O(6) quantum rotors on the triangular lattice

Each site of the infinite triangular lattice has a unit vector n with 6 components, whose squared angular momentum L² has levels l(l + 4). A site has 6 neighbours.
H = ½ Σ L_i² − (2/3) Σ_⟨ij⟩ n_i·n_j.
Bound the ground-state energy per site, e.

Bounds are rounded outwards (lower ones down, upper ones up). Gaps come from the printed bounds.

Write the coupling as −2n·γn, where the matrix γ has 1/6 on bonds. Then −1 ≤ γ ≤ 1, and dropping L² gives e ≥ −2. Next give each bond the share |γ_ij| of its ends' kinetic energy. Its ground state is rotation invariant, and there it is |γ_ij| times the pendulum L² − 4 cos θ, with cos θ = n_i·n_j, which is tridiagonal on the zonal harmonics C_l, since cos θ C_l = ((l + 4)C_(l+1) + l C_(l−1))/(2l + 4). Its off-diagonal entries are negative, so putting any positive numbers in place of the C_l bounds it by the least ratio of a row's value to its C_l. Successive ratios C_l/C_(l−1) = 0.128, 0.0812, 0.0642, 1, 1, … give at least −0.5121. The shares add up to ½ per site, so e ≥ −0.257.

Completing a square gives L_i² ≥ div F_i − F_i² for any tangent field F_i. For a matrix B = b(γ), let F_i be the part of (Bn)_i tangent to the sphere, and s = n_i·(Bn)_i. Then L_i² ≥ 5(B_ii − s) + s² − (Bn)_i², and s² − 5s ≥ −25/4. What is left of H is a quadratic form in unit vectors, which its extreme eigenvalue bounds, so
e ≥ (5/2) tr b − 25/8 − ½ max(b² + 4γ),
with the trace taken per site and the maximum over −1 ≤ γ ≤ 1. Closed walks give tr γ² = 6/6² = 1/6, tr γ³ = 12/6³ = 1/18, tr γ⁴ = 90/6⁴, tr γ⁵ = 360/6⁵ and tr γ⁶ = 2040/6⁶, while tr γ = 0.
b = 2.703 − 0.74γ has tr b = 2.703 and b² + 4γ = 7.306209 − 0.00044γ + 0.5476γ² ≤ 7.8543, so e ≥ −0.295.
b = 2.601 − 0.784γ − 0.152γ² has tr b ≈ 2.57567 and b² + 4γ = 6.765201 − 0.078368γ − 0.176048γ² + 0.238336γ³ + 0.023104γ⁴ ≤ 6.7723, so e ≥ −0.072.
b = 2.589 − 0.774γ − 0.132γ² − 0.039γ³ has tr b ≈ 2.56483 and b² + 4γ = 6.702921 − 0.007772γ − 0.08442γ² + 0.002394γ³ + 0.077796γ⁴ + 0.010296γ⁵ + 0.001521γ⁶ ≤ 6.7031, so e ≥ −0.065.
The spherical model's b = √(6.65 − 4γ) has tr b ≥ 2.5560 by Gauss quadrature, so e ≥ −0.060.

From above, independent rotors with |ψ|² = exp(κ cos θ) have ⟨cos θ⟩ = m(κ) = I₃(κ)/I₂(κ) and energy (5/8)κm − 2m². No κ that was tried goes below 0. Let h = 4γn. The Jastrow state |ψ|² = exp(½β Σ n·h) has, by parts, the energy ((5/8)β − ½)⟨n·h⟩. Take β = 0.38. Given the neighbours, n·h has the mean |h|m(β|h|). As m(x)/x falls, |h| ≤ 4, and ⟨h²⟩ ≥ 8/3 by Griffiths' inequality, ⟨n·h⟩ ≥ (2/3)m(1.52) ≥ 0.1613, and e ≤ −0.042. Let |ψ|² be the distribution of the directions of Gaussian vectors, each component with covariance R = (4 + 4.4 − 4γ)^(−1/2). Their correlation ρ ≥ 0.04700 across bonds gives ⟨n_i·n_j⟩ = (75π/256)ρ ₂F₁(½, ½; 4; ρ²) ≥ 0.04326. The kinetic energy is ⅛ of the Fisher information under rotations, which forgetting the lengths can't raise. So it is at most (15/4)(R_ii (R⁻¹)_ii − 1) ≤ 0.04542, and e ≤ 0.04542 − 2 × 0.04326 ≤ −0.041.

The table collects the lower bounds, by the degree of b. Gaps to −0.042 are relative to the best trial state's |e|, 0.042.
method | e ≥ | gap | seconds
single bonds | −0.257 | 512% | –
degree 1 | −0.295 | 602% | 0.006
degree 2 | −0.072 | 71% | 0.009
degree 3 | −0.065 | 55% | 0.009
degree 5 | −0.061 | 45% | 0.01
degree 8 | −0.060 | 43% | 0.03
square root | −0.060 | 43% | 0.1
So −0.060 ≤ e ≤ −0.042. Second-order perturbation theory gives −(3 × 4/9)/30 ≈ −0.044, which isn't excluded. Spin waves give −2 + 5/2 × 1.935 ≈ 2.84, above a trial state.

With the coupling scaled, and the better lower bound's gap relative to the size of the upper bound:
factor | e ≥ (bonds) | e ≥ (square root) | e ≤ | state | gap
1/8 | −0.004179 | −0.000846 | −0.000693 | Jastrow | 22%
1/4 | −0.01665 | −0.00343 | −0.00276 | Jastrow | 24%
1/2 | −0.0660 | −0.0142 | −0.0109 | Jastrow | 30%
2 | −0.919 | −0.278 | −0.182 | Gaussian | 53%
4 | −2.91 | −1.45 | −0.95 | Gaussian | 53%
16 | −19.88 | −15.78 | −14.85 | product | 6.3%